Staging in an intercalation compound, with V₃, V₄, V₅, V₆, W and μ

Each gallery of an infinite layered host is empty or full, n = 0 or 1, and full galleries must be at least 3 apart. The energy is the sum over i of w = V₃nᵢ₋₃nᵢ + V₄nᵢ₋₄nᵢ + V₅nᵢ₋₅nᵢ + V₆nᵢ₋₆nᵢ + Wnᵢ₋₆nᵢ₋₃nᵢ − μnᵢ. Bound the least energy per gallery, E₀, over all sequences, for (V₃, V₄, V₅, V₆, W, μ) = (1, 3, 1, −1, 2, 3), (2, −1, 1, −2, 1, 1) and (2, −2, 2, −1, −2, 2).

A sequence is a walk v → v′ on 13 states, the last six symbols, and w(x) is the cost of appending x, with × if that is forbidden. For any function u, u(v′) − u(v) telescopes, so E₀ ≥ min [w + u(v′) − u(v)] over all steps. Any cycle's mean cost is an upper bound, and the best u reaches the minimum mean cycle.

For (1, 3, 1, −1, 2, 3), no step is cheaper than appending 1 to 100000, so E₀ ≥ −1 − 3 = −4. Howard's policy iteration chooses one step p from each state, at first the cheapest. It keeps the best cycle, reroutes the states that miss it, and solves u(v) = w − (cycle mean) + u(v′) along p. The next round takes the steps of least w + u(v′). The table gives each round's p, after rerouting, and its u.

v | w(0) | w(1) | p₁ | u₁ | p₂ | u₂
000000 | 0 | −3 | 1 | −11/3 | 1 | −7/3
000001 | 0 | × | 0 | −1 | 0 | 0
000010 | 0 | × | 0 | −4/3 | 0 | −2/3
000100 | 0 | −2 | 1 | −5/3 | 0 | −4/3
001000 | 0 | 0 | 0 | −7/3 | 0 | −2
001001 | 0 | × | 0 | 0 | 0 | 0
010000 | 0 | −2 | 1 | −8/3 | 0 | −8/3
010001 | 0 | × | 0 | −1 | 0 | 0
010010 | 0 | × | 0 | −1/3 | 0 | −2/3
100000 | 0 | −4 | 1 | −14/3 | 1 | −10/3
100001 | 0 | × | 0 | −1 | 0 | 0
100010 | 0 | × | 0 | −4/3 | 0 | −2/3
100100 | 0 | −1 | 1 | −2/3 | 0 | −4/3

Gaps are relative to the full range of the energy per gallery, from the minimum to the maximum mean cycle, 2/3.
Round 1: repeating (001) gives E₀ ≤ −1/3. The worst step, 010000 → 100000, gives E₀ ≥ −14/3 + 8/3 = −2, a gap of 250%.
Round 2: repeating (000001) gives E₀ ≤ −2/3. Take u = u₂. Then no excess Δ = w + u(v′) − u(v) + 2/3 is negative:

v | u | Δ(0) | Δ(1)
000000 | −7/3 | 2/3 | 0
000001 | 0 | 0 | ×
000010 | −2/3 | 0 | ×
000100 | −4/3 | 0 | 0
001000 | −2 | 0 | 8/3
001001 | 0 | 0 | ×
010000 | −8/3 | 0 | 4/3
010001 | 0 | 0 | ×
010010 | −2/3 | 0 | ×
100000 | −10/3 | 5/3 | 0
100001 | 0 | 0 | ×
100010 | −2/3 | 0 | ×
100100 | −4/3 | 0 | 1

Δ vanishes along 000001 → 000010 → 000100 → 001000 → 010000 → 100000 → 000001, which repeats (000001), which is stage 6, so E₀ = (V₆ − μ)/6 = −2/3. Other cycles, such as (000001001), have no excess either. In all, 10 steps on 9 states lie on such cycles. The largest eigenvalue of their adjacency matrix is the root 1.0983 of x⁹ − x³ − 1, whose logarithm, 0.094, is the residual entropy per gallery. Now vary μ alone. As E₀ is concave, certificates at the crossings and limits (not shown) prove the whole table.

a ground state | E₀ | range
(0) | 0 | μ ≤ −1
(000001) | (−1 − μ)/6 | −1 ≤ μ ≤ 3
(000001001) | −2μ/9 | 3 ≤ μ ≤ 6
(001) | (2 − μ)/3 | μ ≥ 6

For (2, −1, 1, −2, 1, 1), no step is cheaper than appending 1 to 100000, so E₀ ≥ −2 − 1 = −3.

v | w(0) | w(1) | p₁ | u₁
000000 | 0 | −1 | 1 | 1/2
000001 | 0 | × | 0 | 1
000010 | 0 | × | 0 | 1/2
000100 | 0 | 1 | 0 | 0
001000 | 0 | −2 | 1 | −1/2
001001 | 0 | × | 0 | 1
010000 | 0 | 0 | 0 | −1
010001 | 0 | × | 0 | 1
010010 | 0 | × | 0 | 1/2
100000 | 0 | −3 | 1 | −3/2
100001 | 0 | × | 0 | 1
100010 | 0 | × | 0 | 1/2
100100 | 0 | 0 | 0 | 0

Round 1: repeating (0100) gives E₀ ≤ −1/2. Take u = u₁. Then no excess Δ = w + u(v′) − u(v) + 1/2 is negative:

v | u | Δ(0) | Δ(1)
000000 | 1/2 | 1/2 | 0
000001 | 1 | 0 | ×
000010 | 1/2 | 0 | ×
000100 | 0 | 0 | 5/2
001000 | −1/2 | 0 | 0
001001 | 1 | 0 | ×
010000 | −1 | 0 | 5/2
010001 | 1 | 0 | ×
010010 | 1/2 | 0 | ×
100000 | −3/2 | 5/2 | 0
100001 | 1 | 0 | ×
100010 | 1/2 | 0 | ×
100100 | 0 | 0 | 3/2

Δ vanishes along 010001 → 100010 → 000100 → 001000 → 010001, which repeats (0001), which is stage 4, so E₀ = (V₄ − μ)/4 = −1/2. Other cycles, such as (000001), have no excess either. In all, 9 steps on 8 states lie on such cycles. The largest eigenvalue of their adjacency matrix is the root 1.1510 of x⁶ − x² − 1, whose logarithm, 0.141, is the residual entropy per gallery. Now vary μ alone.

a ground state | E₀ | range
(0) | 0 | μ ≤ −2
(000001) | (−2 − μ)/6 | −2 ≤ μ ≤ 1
(0001) | (−1 − μ)/4 | 1 ≤ μ ≤ 7
(001) | (1 − μ)/3 | μ ≥ 7

For (2, −2, 2, −1, −2, 2), no step is cheaper than appending 1 to 001000, so E₀ ≥ −2 − 2 = −4.

v | w(0) | w(1) | p₁ | u₁
000000 | 0 | −2 | 1 | 1
000001 | 0 | × | 0 | 2
000010 | 0 | × | 0 | 1
000100 | 0 | 0 | 0 | 0
001000 | 0 | −4 | 1 | −1
001001 | 0 | × | 0 | 2
010000 | 0 | 0 | 0 | 1
010001 | 0 | × | 0 | 2
010010 | 0 | × | 0 | 1
100000 | 0 | −3 | 1 | 0
100001 | 0 | × | 0 | 2
100010 | 0 | × | 0 | 1
100100 | 0 | −3 | 0 | 0

Round 1: repeating (0100) gives E₀ ≤ −1. Take u = u₁. Then no excess Δ = w + u(v′) − u(v) + 1 is negative:

v | u | Δ(0) | Δ(1)
000000 | 1 | 1 | 0
000001 | 2 | 0 | ×
000010 | 1 | 0 | ×
000100 | 0 | 0 | 3
001000 | −1 | 3 | 0
001001 | 2 | 0 | ×
010000 | 1 | 0 | 2
010001 | 2 | 0 | ×
010010 | 1 | 0 | ×
100000 | 0 | 2 | 0
100001 | 2 | 0 | ×
100010 | 1 | 0 | ×
100100 | 0 | 0 | 0

Δ vanishes along 001001 → 010010 → 100100 → 001001, which repeats (001), which is stage 3, so E₀ = (V₃ + V₆ + W − μ)/3 = −1. The only other such cycle, (0001), shares no state with it, so there is no residual entropy. Now vary μ alone.

a ground state | E₀ | range
(0) | 0 | μ ≤ −2
(0001) | (−2 − μ)/4 | −2 ≤ μ ≤ 2
(001) | (−1 − μ)/3 | μ ≥ 2